Enclosing the natural occupation numbers of SBr

SBr has a bond of 2.15 Å, with z pointing from S to Br. Ĥ is the Coulomb Hamiltonian of 9 electrons (42 more are frozen) in 8 orbitals: 12σ² 5π⁴ 6π³ of Hartree–Fock (ROHF) in cc-pVTZ, and the 3 virtual combinations with the largest summed exchange integrals with them. Its rounded integrals define a finite-basis problem, not the continuum one. Energies are in mEh, with totals counted from E(ROHF) = −2969.983 Eh. The spin-averaged Fock levels are 12σ −518 (53% on Br), 5π −494/−471, 6π −370/−223, 13σ 255 (57% on S) and 2δ 811. Percentages are uncertified weights of orbitals on atoms and, below, of vectors in excitations i → a of the ROHF determinant (only the largest are listed).

ψ is the lowest of 588 ²B₂ states (in C₂v), and n₁ ≥ … ≥ n₈ are the eigenvalues of its spin-summed one-electron density matrix. Given sharp floors L under its energy and β under the next level, bound them from the energies E and occupations of trial states φ: configuration interaction with at most a given number of unpaired electrons, the seniority. Bounds are rounded outwards. Widths are taken from the printed bounds; other table entries, intermediate steps and diagnostics use unrounded values.

As an exception, sums of occupations come from their rounded bounds. The margin (±) from Weyl's inequality is rounded up.

The second ²B₂ level (89% 5π → 6π), rounded down, is β = 140. A verified Cholesky factorization of Ĥ − β plus a rank-one term proves that only ψ lies below it (this step needs the whole matrix, and is not timed below). A converged Temple bound gives L ≈ −31.559. By Eckart, the angle between φ and ψ has sin²θ ≤ (E − L)/(β − L). Half of any orbital's occupation is a probability, sin²α, and no measurement separates two states by more than their angle, so α moves by at most θ. By min–max this holds for each n_k.

Seniority 3 lies 1.3003 above L, so θ ≤ arcsin √(1.3003/171.559) ≈ 0.08717. Its n₆ = 0.0266 has α = 0.1156, so ψ's lies between 2 sin²(0.1156 − θ) and 2 sin²(0.1156 + θ), in [0.001, 0.082]. Its n₄ = 1.9752 has α = 1.4593, so ψ's lies between 2 sin²(1.4593 − θ) and 2 sin²(1.4593 + θ), in [1.922, 1.999]. Weyl's inequality with the trace distance gives only n₆ = 0.0266 ± 0.175, which does not even prove it positive. The last column divides by the uncertified true n₆ = 0.0273.
φ | dimension | ms to find φ | E − L | θ ≤ | true θ (uncertified) | n₄ of φ | of ψ | n₆ of φ | of ψ | width/n₆
ROHF | 1 | <0.1 | 31.6 | 0.444 | 0.18 | 2 | [1.632, 2] | 0 | [0, 0.368] | 13
seniority 1 | 70 | 0.4 | 17.0 | 0.321 | 0.14 | 1.9812 | [1.671, 2] | 0.0211 | [0, 0.338] | 12
seniority 3 | 350 | 6 | 1.30 | 0.0872 | 0.029 | 1.9752 | [1.922, 1.999] | 0.0266 | [0.001, 0.082] | 3.0
seniority 5 | 560 | 18 | 0.103 | 0.0246 | 0.0066 | 1.9750 | [1.962, 1.985] | 0.0271 | [0.016, 0.040] | 0.88

With seniority 5's θ ≤ 0.0246:
occupation | φ's natural orbital | in φ | α | in ψ
n₁ | 68% 5π | 1.9994 | 1.5540 | [1.9965, 2]
n₂ | 99% 5π | 1.9912 | 1.5042 | [1.983, 1.997]
n₃ | 68% 6π | 1.9872 | 1.4906 | [1.978, 1.994]
n₄ | 100% 12σ | 1.9750 | 1.4588 | [1.962, 1.985]
n₅ | 99% 6π | 1.0039 | 0.7874 | [0.954, 1.053]
n₆ | 99% 13σ | 0.0271 | 0.1167 | [0.016, 0.040]
n₇ | 100% 2δ | 0.0084 | 0.0649 | [0.003, 0.016]
n₈ | 99% 2δ | 0.0078 | 0.0624 | [0.002, 0.016]

The weak occupations, from n₆ on, add up to [0.021, 0.072], while 9 less the others gives [0.00, 0.13]. Between 0.02 and 1.98, a common rule for choosing active orbitals, lies n₅, and n₃, n₄ and n₆ remain undecided. Lowering L by 0.1 would widen n₆ to [0.013, 0.046], by 1 to [0.002, 0.077] and by 10 to [0, 0.242].

Varying S–Br, with new orbitals, seniority 5 gives:
S–Br | E − L | β − L | θ ≤ | n₄ of φ | of ψ | n₆ of φ | of ψ
2.15 Å | 0.103 | 172 | 0.0246 | 1.9750 (12σ) | [1.962, 1.985] | 0.0271 (13σ) | [0.016, 0.040]
2.50 Å | 0.0974 | 127 | 0.0277 | 1.9466 (12σ) | [1.927, 1.963] | 0.0563 (13σ) | [0.039, 0.077]
2.90 Å | 0.0569 | 92 | 0.0249 | 1.8881 (12σ) | [1.864, 1.910] | 0.1151 (13σ) | [0.093, 0.140]
3.40 Å | 0.0188 | 67 | 0.0168 | 1.7859 (12σ) | [1.764, 1.807] | 0.2171 (13σ) | [0.196, 0.239]